Critical couplings of the finite-range well r³(1 − r²), from Birman–Schwinger traces

In the continuum in three dimensions, H = −∇² − g v(r) (ħ = 1, mass ½), with v(r) = r³(1 − r²) for r < 1 and v = 0 beyond. Bound states with ℓ = 3 appear at couplings g₁ < g₂ < …. Bound the first two from the sums Tₙ = Σⱼ gⱼ⁻ⁿ, then repeat for ℓ = 4 and for ℓ = 5.

Bounds are rounded outwards (lower ones down, upper ones up). Percentages come from the printed numbers.

At zero energy the radial function is r³f, with f″ + 8f′/r = −g v f and f(0) = 1. It joins 1/r⁴ at r = 1 when the Jost function D(g) = f(1) + f′(1)/7 vanishes. In f = Σ(−g)ⁿfₙ, with f₀ = 1, the step from v fₙ to fₙ₊₁ turns r^p into r^(p+2)/((p + 2)(p + 9)). With D = Σ(−g)ⁿdₙ, so that dₙ₊₁ = ∫₀¹ r v fₙ dr/7:

v f₀ = r³ − r⁵
f₁ = r⁵/60 − r⁷/98
d₁ = 1/35 − 1/49 = 2/245 ≈ 0.008163265
v f₁ = r⁸/60 − 79r¹⁰/2940 + r¹²/98
f₂ = r¹⁰/10200 − 79r¹²/670320 + r¹⁴/28812
d₂ = 1/4200 − 79/246960 + 1/9604 = 193/8643600 ≈ 0.00002232866
d₃ ≈ 3.045166×10⁻⁸, d₄ ≈ 2.481747×10⁻¹¹, d₅ ≈ 1.343166×10⁻¹⁴, d₆ ≈ 5.174679×10⁻¹⁸

Decimals are shown rounded, and later steps use unrounded values. D is the determinant Π(1 − g/gⱼ) of a positive kernel, so T₁ = d₁, T₂ = d₁T₁ − 2d₂, and so on by Newton's identities:

T₂ = 4/60025 − 193/4321800 = 19/864360 ≈ 0.00002198158
T₃ = 19/105884100 − 193/1058841000 + 3363929/36822607563000 ≈ 8.852170×10⁻⁸
T₄ ≈ 7.226262×10⁻¹⁰ − 4.908193×10⁻¹⁰ + 2.485850×10⁻¹⁰ − 9.926987×10⁻¹¹ ≈ 3.811220×10⁻¹⁰
T₅ ≈ 1.668572×10⁻¹², T₆ ≈ 7.339754×10⁻¹⁵

Positivity means Tₙ^(−1/n) < g₁ < Tₙ₋₁/Tₙ. By Bonferroni's inequalities, the first zero of D cut off at order n is a lower bound for odd n and an upper one for even n. A validated node count gives 226.8737 < g₁ < 226.8738, and brackets give each printed bound's relative error, from the middle of that interval.

n | Tₙ^(−1/n) | Tₙ₋₁/Tₙ | zero at order n
1 | 122 (46%) | none | 122 (46%)
2 | 213 (6.1%) | 372 (64%) | none
3 | 224.3 (1.1%) | 249 (9.8%) | 205 (9.6%)
4 | 226.32 (0.24%) | 232.3 (2.4%) | 231.8 (2.2%)
5 | 226.74 (0.059%) | 228.5 (0.72%) | 226.49 (0.17%)
6 | 226.840 (0.015%) | 227.34 (0.21%) | 226.900 (0.012%)

Four traces also define a 2×2 Ritz problem, (T₁ − gT₂)(T₃ − gT₄) = (T₂ − gT₃)², or g² − 2151.793g + 442112.4 = 0. Its roots G₁ ≈ 230.06 and G₂ ≈ 1921.7 give g₁ ≤ 230.1, 1.7 times closer than T₃/T₄, and g₂ ≤ 1922. Taking G₂⁻⁴ ≈ 7.33×10⁻¹⁴ out of T₄ raises that trace's bound from 226.325 to g₁ ≥ 226.336, which removes 2.0% of its error. Taking G₁⁻² ≈ 0.000018894 out of T₂ gives g₂ ≥ 569, which is 22% below the node count's g₂ ≈ 732.63.

For ℓ = 4, the divisor is (p + 2)(p + 11) and D = f(1) + f′(1)/9:
v f₀ = r³ − r⁵
f₁ = r⁵/70 − r⁷/112
d₁ = 1/45 − 1/63 = 2/315 ≈ 0.006349206
v f₁ = r⁸/70 − 13r¹⁰/560 + r¹²/112
f₂ = r¹⁰/13300 − 13r¹²/141120 + r¹⁴/36064
d₂ = 1/6300 − 13/60480 + 1/14112 = 31/2116800 ≈ 0.00001464475
d₃ ≈ 1.758843×10⁻⁸, d₄ ≈ 1.296320×10⁻¹¹
T₂ = 4/99225 − 31/1058400 = 1/90720 ≈ 0.00001102293
T₃ = 1/14288400 − 31/333396000 + 14521/275199876000 = 79/2653713090 ≈ 2.976961×10⁻⁸
T₄ ≈ 1.890133879×10⁻¹⁰ − 1.614279849×10⁻¹⁰ + 1.116725617×10⁻¹⁰ − 5.18527804×10⁻¹¹ ≈ 8.740518×10⁻¹¹
Then g² − 2936.697g + 874105.9 = 0, so 327.0 ≤ g₁ ≤ 336.2 and, from T₂, 678 ≤ g₂ ≤ 2601.

For ℓ = 5, the divisor is (p + 2)(p + 13) and D = f(1) + f′(1)/11:
v f₀ = r³ − r⁵
f₁ = r⁵/80 − r⁷/126
d₁ = 1/55 − 1/77 = 2/385 ≈ 0.005194805
v f₁ = r⁸/80 − 103r¹⁰/5040 + r¹²/126
f₂ = r¹⁰/16800 − 103r¹²/1391040 + r¹⁴/44100
d₂ = 1/8800 − 103/665280 + 1/19404 = 241/23284800 ≈ 0.00001035010
d₃ = 3053/275199876000, d₄ ≈ 7.455187×10⁻¹²
T₂ = 4/148225 − 241/11642400 = 23/3659040 ≈ 6.285802×10⁻⁶
T₃ = 23/704365200 − 241/4482324000 + 3053/91733292000 = 379/31147196850 ≈ 1.216803×10⁻⁸
T₄ ≈ 6.3210541×10⁻¹¹ − 6.5058674×10⁻¹¹ + 5.7629896×10⁻¹¹ − 2.9820750×10⁻¹¹ ≈ 2.596101×10⁻¹¹
Then g² − 3859.648g + 1566908 = 0, so 443.0 ≤ g₁ ≤ 462 and, from T₃, 798 ≤ g₂ ≤ 3399.

In these two cases node counts give g₁ ≈ 328.57 and 446.35, and g₂ ≈ 905.36 and 1093.9, so g₂/g₁ goes from 3.23 to 2.76 and 2.45. Bargmann's 1/T₁ now falls short of g₁ by 52% and 57%, and T₂^(−1/2) by 8.3% and 11%. Since 462 < 569, the first ℓ = 5 level binds before the second ℓ = 3 level.